Necessary and sufficient conditions for the tail 1/r⁵ with interior r² to bind

In the continuum in three dimensions, H = −∇² − g v(r) (ħ = 1, mass ½), with v(r) = r² for r < 1 and v(r) = 1/r⁵ beyond. For angular momenta ℓ = 0, 1, 2, 3, 5, 6 and 15, bound the coupling at which the first bound state appears.

Bounds and their coefficients are rounded outwards (lower bounds down, sufficient couplings up). The table of lower bounds and the errors come from the printed numbers.

With t = ln r and λ = ℓ + ½, a sector binds exactly when some w(t), which stands for √r times the radial function, has ∫(w′² + λ²w²) dt < g∫q w² dt, where q = r²v. Hölder's inequality and the sharp Sobolev inequality on the line then require g^p I(p) ≥ C(2λ)^(2p−1), with I(p) = ∫q^p dt and C = p^p Γ(p)²/((p − 1)^(p−1) Γ(2p)) (Glaser–Martin–Grosse–Thirring). p = 1 is Bargmann's condition.

I(1) = ∫₀¹ r³ dr + ∫₁^∞ dr/r⁴ = 1/4 + 1/3 = 7/12 ≈ 0.583333, so g ≥ 24λ/7
I(5/4) ≈ 0.466667, so g ≥ 4.7441λ^(6/5)
I(3/2) ≈ 0.388889, so g ≥ 4.7932λ^(4/3)
I(2) = ∫₀¹ r⁷ dr + ∫₁^∞ dr/r⁷ = 1/8 + 1/6 = 7/24 ≈ 0.291667, so g ≥ 4.2761λ^(3/2)
I(3) = ∫₀¹ r¹¹ dr + ∫₁^∞ dr/r¹⁰ = 1/12 + 1/9 = 7/36 ≈ 0.194444, so g ≥ 3.3330λ^(5/3)
I(4) = ∫₀¹ r¹⁵ dr + ∫₁^∞ dr/r¹³ = 1/16 + 1/12 = 7/48 ≈ 0.145833, so g ≥ 2.7766λ^(7/4)
I(6) = ∫₀¹ r²³ dr + ∫₁^∞ dr/r¹⁹ = 1/24 + 1/18 = 7/72 ≈ 0.0972222, so g ≥ 2.2002λ^(11/6)
p → ∞ is Hardy's bound. q peaks at r = 1, and q ≤ 1 gives g ≥ λ².

The resulting lower bounds on g are:
ℓ | p = 1 | 5/4 | 3/2 | 2 | 3 | 4 | 6 | ∞
0 | 1.71 | 2.064 | 1.90 | 1.51 | 1.04 | 0.825 | 0.617 | 0.250
1 | 5.14 | 7.71 | 8.230 | 7.85 | 6.55 | 5.64 | 4.62 | 2.25
2 | 8.57 | 14.2 | 16.26 | 16.90 | 15.3 | 13.8 | 11.8 | 6.25
3 | 12.0 | 21.3 | 25.4 | 27.99 | 26.8 | 24.8 | 21.8 | 12.2
5 | 18.8 | 36.6 | 46.5 | 55.1 | 57.11 | 54.8 | 50.0 | 30.2
6 | 22.2 | 44.8 | 58.1 | 70.8 | 75.45 | 73.4 | 68.0 | 42.2
15 | 53.1 | 127 | 185 | 260 | 321 | 336.1 | 334.7 | 240

Martin's s-wave condition is g² ∫v dr ∫r²v dr ≥ 1. Here ∫v dr = 1/3 + 1/4 = 7/12 ≈ 0.583333 and ∫r²v dr = 1/5 + 1/2 = 7/10 = 0.7, so g ≥ 1.56.

Any trial w gives a sufficient coupling, the left side's integral over the right's. Calogero's has a kink at r = R, and the Sobolev optimizers are smooth.
ℓ = 0: √min(r/R, R/r) with R = 1 gives 1/0.45000, or 2.23. √sech(ln(r/1.1)) gives (3π/8)/0.545107, or 2.162.
ℓ = 1: min(r/R, R/r)^(3/2) with R = 1 gives 3/0.30952, or 9.70. √sech(3 ln r) gives (9π/8)/0.423506, or 8.346.
ℓ = 2: min(r/R, R/r)^(5/2) with R = 1 gives 5/0.23611, or 21.2. sech(5 ln(r)/2) gives (20/3)/0.387070, or 17.23.
ℓ = 3: min(r/R, R/r)^(7/2) with R = 1 gives 7/0.19091, or 36.7. sech(7 ln(r)/2) gives (28/3)/0.327408, or 28.51.
ℓ = 5: min(r/R, R/r)^(11/2) with R = 1 gives 11/0.13810, or 79.7. sech²(11 ln(r)/4) gives (88/5)/0.301338, or 58.41.
ℓ = 6: min(r/R, R/r)^(13/2) with R = 1 gives 13/0.12132, or 107.2. sech²(13 ln(r)/4) gives (104/5)/0.271673, or 76.57.
ℓ = 15: min(r/R, R/r)^(31/2) with R = 1 gives 31/0.057983, or 535. sech³(31 ln(r)/6) gives (1984/35)/0.165702, or 342.1.

A validated node count gives the true thresholds, and relative errors are measured from the middle of its interval. The table has them for the better upper bound and for the best finite p above. Its last columns share out the latter's loss, unless that is negligible, between the two inequalities, in the true state (uncertified).
ℓ | between | upper bound's error | p | its error | Hölder's share | Sobolev's
0 | 2.0806 and 2.0807 | 3.9% | 5/4 | 0.80% | 76% | 24%
1 | 8.3026 and 8.3027 | 0.52% | 3/2 | 0.88% | 87% | 13%
2 | 17.092 and 17.093 | 0.80% | 2 | 1.1% | 78% | 22%
3 | 28.329 and 28.330 | 0.64% | 2 | 1.2% | 84% | 16%
5 | 57.884 and 57.885 | 0.91% | 3 | 1.3% | 76% | 24%
6 | 76.118 and 76.119 | 0.59% | 3 | 0.88% | 82% | 18%
15 | 340.20 and 340.21 | 0.56% | 4 | 1.2% | 80% | 20%